Ising triangular-lattice fragment of six spins with a staggered mode

With Pauli matrices X, Y, Z, and no cut-off on the quanta, whose energy is the unit,
H = h + a†a + gV(a + a†), g = 0.2,
h = X₁ + X₂ + X₃ + X₄ + X₅ + X₆ − 0.5(Z₁Z₂ + Z₂Z₃ + Z₃Z₄ + Z₃Z₅ + Z₄Z₅ + Z₄Z₆),
V = Z₁ − Z₂ + Z₃ − Z₄ − Z₅ + Z₆.
Enclose the lowest energy E.

Bounds are rounded outwards (lower ones down, upper ones up). Gaps come from the printed numbers.

h has the lowest level −6.4308. With |A|² = A†A, dropping |a + gV|² leaves h − 0.04V² ≥ −6.611, where
V² = 6 − 2(Z₁Z₂ − Z₁Z₃ + Z₁Z₄ + Z₁Z₅ − Z₁Z₆ + Z₂Z₃ − Z₂Z₄ − Z₂Z₅ + Z₂Z₆ + Z₃Z₄ + Z₃Z₅ − Z₃Z₆ − Z₄Z₅ + Z₄Z₆ + Z₅Z₆).
The bound ignores the commutators
C = [h, V] = −2i(Y₁ − Y₂ + Y₃ − Y₄ − Y₅ + Y₆),
D = [V, C] = −4(X₁ + X₂ + X₃ + X₄ + X₅ + X₆),
C†C = 24 − 8(Y₁Y₂ − Y₁Y₃ + Y₁Y₄ + Y₁Y₅ − Y₁Y₆ + Y₂Y₃ − Y₂Y₄ − Y₂Y₅ + Y₂Y₆ + Y₃Y₄ + Y₃Y₅ − Y₃Y₆ − Y₄Y₅ + Y₄Y₆ + Y₅Y₆).

Eigenstates have ⟨[H, Va]⟩ = ⟨(C − V)a − gV²⟩ = 0. Adding cg times this and its adjoint turns the square into |a + g(1 − c)V − gcC|², and leaves h − g²[(1 + c²)V² − c(1 − c)D + c²C†C]. Its lowest level, a lower bound on E for any c, is at least −6.544 at c = 0.1, −6.527 at 0.15, −6.520 at 0.2, −6.525 at 0.25 and −6.542 at 0.3 (near the best of eleven values tried, 30 ms in all). For c = 0.2 the operator is
h − 0.0416V² + 0.0064D − 0.0016C†C = −0.288 + 0.9744(X₁ + X₂ + X₃ + X₄ + X₅ + X₆) + 0.0128(Y₁Y₂ − Y₁Y₃ + Y₁Y₄ + Y₁Y₅ − Y₁Y₆ + Y₂Y₃ − Y₂Y₄ − Y₂Y₅ + Y₂Y₆ + Y₃Y₄ + Y₃Y₅ − Y₃Y₆ − Y₄Y₅ + Y₄Y₆ + Y₅Y₆) − 0.4168(Z₁Z₂ + Z₂Z₃ + Z₃Z₄ + Z₃Z₅ + Z₄Z₆) − 0.0832(Z₁Z₃ − Z₁Z₄ − Z₁Z₅ + Z₁Z₆ + Z₂Z₄ + Z₂Z₅ − Z₂Z₆ + Z₃Z₆ − Z₅Z₆) − 0.5832Z₄Z₅.

The adiabatic bound works with the coordinate q = (a + a†)/2 instead. The zero-point energy of an oscillator of frequency κ gives a†a ≥ (1 − κ²)q² − (1 − κ)/2, and what is left can be minimized at each q. The lowest level of h + 0.4qV is concave in q, so it lies above its chords, and its slope is at most 2.4 in size. At q = 0, ±0.2, …, ±1.4 it is at least −6.431, −6.442, −6.476, −6.531, −6.607, −6.705, −6.823, −6.962. With κ = 0.7 the worst piece is −6.431 − 0.055q + 0.51q² − 0.15, at q ≈ 0.054, so E ≥ −6.583. A finer and wider grid gives −6.506 at κ = 0.85, and a coherent state at q = 0 gives E ≤ −6.430.

Ritz gives −6.4787 with 1 quantum, −6.48258 with 2 and −6.4829453 with 4. From below, E ≥ x if every 64×64 pivot Fₙ = h + n − x − (n + 1)g²VFₙ₊₁⁻¹V is positive, where a completed square shows Fₙ ≥ n/2 for large n. With that and Ritz at 17 quanta, E is in [−6.4829474, −6.4829473] (0.1 s). Relative to the shift from h's level (≈ 0.0521) the gaps are 246% (square), 71% (commutator) and 44% (adiabatic).

uncertified means | h | V² | D | C†C
lowest level at c = 0 | −6.42 | 4.85 | 22.30 | 27.15
at c = 0.2 | −6.42 | 4.69 | 22.20 | 27.89
Ritz state, with ⟨a†a⟩ ≈ 0.021 | −6.39 | 4.50 | 21.98 | 30.19

As g varies, with the lower bounds on the left:
g | square | commutator (c) | adiabatic (κ) | E | coherent state
0.05 | −6.442 | −6.436 (0.2) | −6.436 (0.99) | [−6.434, −6.433] | −6.430
0.1 | −6.474 | −6.452 (0.2) | −6.451 (0.96) | [−6.443, −6.442] | −6.430
0.15 | −6.529 | −6.479 (0.2) | −6.473 (0.92) | [−6.459, −6.458] | −6.430
0.2 | −6.611 | −6.520 (0.2) | −6.506 (0.85) | [−6.483, −6.482] | −6.430
0.3 | −6.884 | −6.664 (0.2) | −6.632 (0.6) | [−6.567, −6.566] | −6.430
0.4 | −7.439 | −7.025 (0.25) | −6.946 (0.15) | [−6.788, −6.787] | −6.489